Local-energy lower bounds in the M = 0⁺ sector of charges −1, −1, +2 with masses 6, 1, 6 in a plane

Particles 1, 2 and 3 have charges −1, −1, +2 and masses 6, 1, 6, and move in a continuous plane, with 1/r potentials. With ħ = 1,
H = p₁²/12 + p₂²/2 + p₃²/12 − 2/r₁ − 2/r₂ + 1/r₁₂,
where r₁ and r₂ are measured from particle 3 and p₃ = −p₁ − p₂.
The M = 0⁺ sector has angular momentum 0 and even parity under reflection. Its continuum starts at E∞ = −24, the 1s energy of the pair (1, 3), whose reduced mass is 3. Bound the bottom E₁ of its spectrum from below without knowing any higher level, with gaps relative to the binding energy B = E∞ − E₁.

Bounds and the final range are rounded outwards (lower ends down, upper ends up). Gaps come from the printed numbers.

Barta's inequality. Take φ = exp(−S), which needn't be normalizable. Writing ψ = φf gives ⟨H⟩ = ∫ |φ|² Σᵢ|∇ᵢf|²/(2mᵢ) + ⟨Hφ/φ⟩, so E₁ is at least the infimum of the local energy Hφ/φ = V + Σᵢ(ΔᵢS − |∇ᵢS|²)/(2mᵢ). The poles of the potential V cancel if S's slope in each distance is exactly that pair's reduced mass times its attraction, divided by ½ (in a plane), here 3 × 2/0.5, (6/7) × 2/0.5 and −(6/7) × 1/0.5. That gives S₀ = 12r₁ + (24/7)r₂ − (12/7)r₁₂ and, with θᵢ the angle at particle i,
Hφ/φ = −228/7 + (24/7) cos θ₁ + (288/49) cos θ₂ − (48/7) cos θ₃.
This is least on a straight line, since a stationary triangle would need all three cosines' coefficients to share a strict sign. With particle 1, 2 or 3 in the middle it is −1812/49, −2052/49 or −804/49, so E₁ ≥ −2052/49. Dropping the repulsion and p₃² gives −56, which is worse. From above, 140 Hylleraas terms give E₁ ≤ −26.046, which sets the scale B ≈ 2.046.

Cubic corrections. Take S = S₀ + P/(ℓ² + r₁² + r₂²) with ℓ = 0.3, where the cubic P leaves those slopes unchanged wherever two particles meet. Hφ/φ is concave in P, so the best P solves a convex problem. Its terms were dropped one at a time, always the one least missed on a sample of triangles. The table admits them in the reverse order, and gives the best bound so far:
term added | E₁ ≥ | gap/B
r₁₂² | −2052/49 | 7.7
r₂³ | −2052/49 | 7.7
r₁³ | −37.2 | 5.5
r₂(r₁² − r₁₂²) | −32.65 | 3.2
r₁(r₂² − r₁₂²) | −32.16 | 3.0
r₁₂³ | −31.94 | 2.9
[r₁r₂(r₁ + r₂ − r₁₂) + r₁₂(r₁² + r₂²)/2] | −30.87 | 2.4
r₁² | −30.85 | 2.3
r₁₂(r₁² − r₂²) | −30.73 | 2.3
r₂² | −30.71 | 2.3
With all the terms, ℓ = 0.05 gives −34.12, ℓ = 0.1 gives −32.57 and ℓ = 0.6 gives −30.79.

Certificates. Clearing denominators turns Hφ/φ − E into a polynomial of degree 11, and its Bernstein coefficients are checked to be nonnegative on boxes of size and shape that cover all triangles, however large. With P's coefficients rounded, which can cost a little,
P = 0.5r₁₂² − 2.5r₁³ − 2.6r₂³ proves E₁ ≥ −37.2;
P = 0.49r₁₂² − 2.4r₁³ − 1.2r₂³ − 1.2r₂(r₁² − r₁₂²) proves E₁ ≥ −32.72;
P = 0.482r₁₂² − 3.54r₁³ − 2.45r₂³ − 1.35r₁₂³ − 1.63r₁(r₂² − r₁₂²) − 2.43r₂(r₁² − r₁₂²) + 2.43[r₁r₂(r₁ + r₂ − r₁₂) + r₁₂(r₁² + r₂²)/2] proves E₁ ≥ −30.88. On a few triangles, the local energy of S₀ compares as follows with that for the last P, whose three parts use the unrounded slopes:
r₁, r₂, r₁₂ | Hφ/φ for S₀ | S's three slopes | V | terms linear in S | quadratic term | Hφ/φ
0.1, 0.5, 0.4 | −37.0 | 11.9, 0.636, 1.24 | −21.50 | 21.86 | −24.34 | −23.98
0.1, 0.5, 0.6 | −16.4 | 11.9, 0.901, 1.05 | −22.33 | 19.59 | −26.15 | −28.89
0.2, 0.1, 0.1 | −41.9 | 9.70, 3.32, −0.415 | −20.0 | 26.4 | −28.3 | −21.9
0.2, 0.3, 0.4 | −23.4 | 10.4, 2.02, 0.985 | −14.167 | 7.745 | −23.168 | −29.590
0.2, 1, 1 | −27.2 | 11.9, 0.534, 1.12 | −11.0 | 10.2 | −25.6 | −26.4
0.3, 0.4, 0.5 | −25.8 | 9.84, 1.92, 1.06 | −9.7 | 4.5 | −21.6 | −26.8
0.5, 0.2, 0.4 | −35.7 | 7.96, 3.90, 0.622 | −11.5 | 14.3 | −23.0 | −20.2
0.6, 0.8, 1 | −25.8 | 9.62, 1.97, 0.861 | −4.8 | 1.6 | −20.3 | −23.5

What holds the cubic bound down at ℓ = 0.3. The dual optimum (uncertified) is a distribution over the triangles where Hφ/φ is least. Each row merges nearby triangles and shows the heaviest:
weight | r₁, r₂, r₁₂
42% | 0.130, 0.270, 0.356
22% | ≈ 0, 0.218, 0.218 (flat)
15% | infinitely large, as 1.00 : 1.00 : ≈ 0 (flat)
11% | 0.0642, 0.0642, ≈ 0 (flat)
6% | 0.122, ≈ 0, 0.122 (flat)
1% | infinitely large, as 1.00 : ≈ 0 : 1.00 (flat)
3% | all others

Higher degrees. Take S = S₀ + P/(ℓ² + r₁² + r₂²)ⁿ, with P of degree 2n + 1 and ℓ from a coarse scan:
n | coefficients | ℓ | E₁ ≥ | gap/B | seconds
1 | 10 | 0.3 | −30.71 | 2.3 | 2
2 | 40 | 0.2 | −26.586 | 0.26 | 10
3 | 98 | 0.1 | −26.167 | 0.059 | 70
So −26.167 ≤ E₁ ≤ −26.046. The binding energy lies between 2.046 and 2.167.